Rydberg blockade on a 5×3 array, at detuning Δ = −1

15 atoms sit on a square grid of spacing 1:
  1  2  3
  4  5  6
  7  8  9
 10 11 12
 13 14 15
A radius of 1.6 blockades 38 pairs. No such pair may be doubly excited. In units of half the Rabi frequency, H = −Σ σˣᵢ − Δk on the allowed configurations, where k counts excited atoms and Δ = −1. Bound the lowest energy E₀.

Bounds, including those on Hψ/ψ, ⟨k⟩ and the cliques' levels, are rounded outwards (lower ones down, upper ones up). Widths come from the printed bounds.

Keeping the blockade only inside the cliques {1,4}, {2,3,5,6}, {7}, {8,9,11,12}, {10,13,14}, {15} enlarges the space, which can only lower the energy. Each clique is then a superatom whose drive grows as √size, with lowest level −(−1 + √(1 + 4×4))/2 > −1.562, −(−1 + √(1 + 4×3))/2 > −1.303, −(−1 + √(1 + 4×2))/2 = −1 and −(−1 + √(1 + 4×1))/2 > −0.619, so E₀ ≥ −2×1.562 − 1.303 − 1 − 2×0.619 = −6.665.

Off-diagonal elements are ≤ 0, so E₀ ≥ min Hψ/ψ for any ψ > 0 (Barta). The N(k) configurations with k excitations leave at most F(k) atoms free to be excited. Take ψ = 0.46ᵏ. Then Hψ/ψ (last column) is lowest for an excited set that leaves the most free:
k | N | such a set | its free atoms | F | −k/0.46 + k − 0.46F ≥
0 | 1 | {} | {1…15} | 15 | −6.9
1 | 15 | {1} | {3,6…15} | 11 | −6.24
2 | 67 | {1,3} | {7…15} | 9 | −6.49
3 | 105 | {1,3,7} | {9,12,13,14,15} | 5 | −5.83
4 | 65 | {1,3,7,9} | {13,14,15} | 3 | −6.08
5 | 15 | {1,3,7,9,13} | {15} | 1 | −6.33
6 | 1 | {1,3,7,9,13,15} | {} | 0 | −7.05
So this ψ gives E₀ ≥ −7.05. From above, ψ = 0.4ᵏ weights the rows by N×0.16ᵏ, mostly k = 0 (17.9%), k = 1 (42.9%), k = 2 (30.7%) and k = 3 (7.7%). The unrounded weights give ⟨k⟩ ≥ 1.305, so E₀ ≤ −(−1 + 2/0.4)⟨k⟩ ≤ −5.22.

Now let ψ be any function of k. Barta gives E₀ ≥ −6.3 if every ratio r(k) = ψ(k+1)/ψ(k) has F(k)r(k) ≤ 6.3 + k − k/r(k−1). Rounding each down:
  r(0) = 6.3/15 → 0.42
  r(1) = (6.3 + 1 − 1/0.42)/11 → 0.44718
  r(2) = (6.3 + 2 − 2/0.44718)/9 → 0.42528
  r(3) = (6.3 + 3 − 3/0.42528)/5 → 0.44916
  r(4) = (6.3 + 4 − 4/0.44916)/3 → 0.46482
  r(5) = (6.3 + 5 − 5/0.46482)/1 → 0.54314
and finally 6.3 + 6 − 6/0.54314 ≈ 1.3 ≥ 0. This is a tridiagonal eigenproblem with squared off-diagonals (k+1)F(k) = 15, 22, 27, 20, 15, 6. Rayleigh's upper bound replaces F(k) by its mean (k+1)N(k+1)/N(k), giving 15, 2²×67/15 ≈ 17.9, 3²×105/67 ≈ 14.1, 4²×65/105 ≈ 9.90, 5²×15/65 ≈ 5.77, 6²×1/15 ≈ 2.40.

Or each excited atom brings its own factor:
atoms | neighbours | factor | true occupation ≈
1, 3, 13, 15 | 1: {2,4,5} | 0.5 | 0.15
2, 14 | 2: {1,3,4,5,6} | 0.33 | 0.06
4, 6, 10, 12 | 4: {1,2,5,7,8} | 0.4 | 0.08
7, 9 | 7: {4,5,8,10,11} | 0.5 | 0.11
5, 11 | 5: {1,2,3,4,6,7,8,9} | 0.25 | 0.02
8 | 8: {4,5,6,7,9,10,11,12} | 0.33 | 0.04
Of the 269 configurations, none is worse than the first of these three:
  {2,8,14} excited, none free: 3 − 3/0.33 ≥ −6.091
  none excited, all free: −6×0.5 − 3×0.33 − 4×0.4 − 2×0.25 ≥ −6.090
  {2,7,9,14} excited, none free: 4 − 2/0.33 − 2/0.5 ≥ −6.061
So E₀ ≥ −6.091, against −7.05 with one factor.

Barta's and Rayleigh's bounds, each optimized separately, with parameters counted after symmetry and widths relative to the 5.3673 that driving provably gains:
  ψ(k), from the two tridiagonal eigenvalues (6 parameters): [−6.2997, −5.2500], 20%
  a factor per excited atom (6 parameters): [−6.0633, −5.3581], 13%
  × a function of k (11 parameters): [−5.6043, −5.3624], 4.5%
  × a factor per free atom (16 parameters): [−5.4099, −5.3671], 0.80%
  × pair factors at distance 2 in the blockade graph (27 parameters): [−5.3809, −5.3673], 0.25%
  eigenvector (all 269 configurations): [−5.3674, −5.3673]

Eigenvectors also give E₀ ≥ −5.0495 at Δ = −1.25 and −5.7212 at −0.75. By concavity in Δ, the ground state's ⟨k⟩ lies between 4(5.3673 − 5.0495) = 1.2712 and 4(5.7212 − 5.3673) = 1.4156.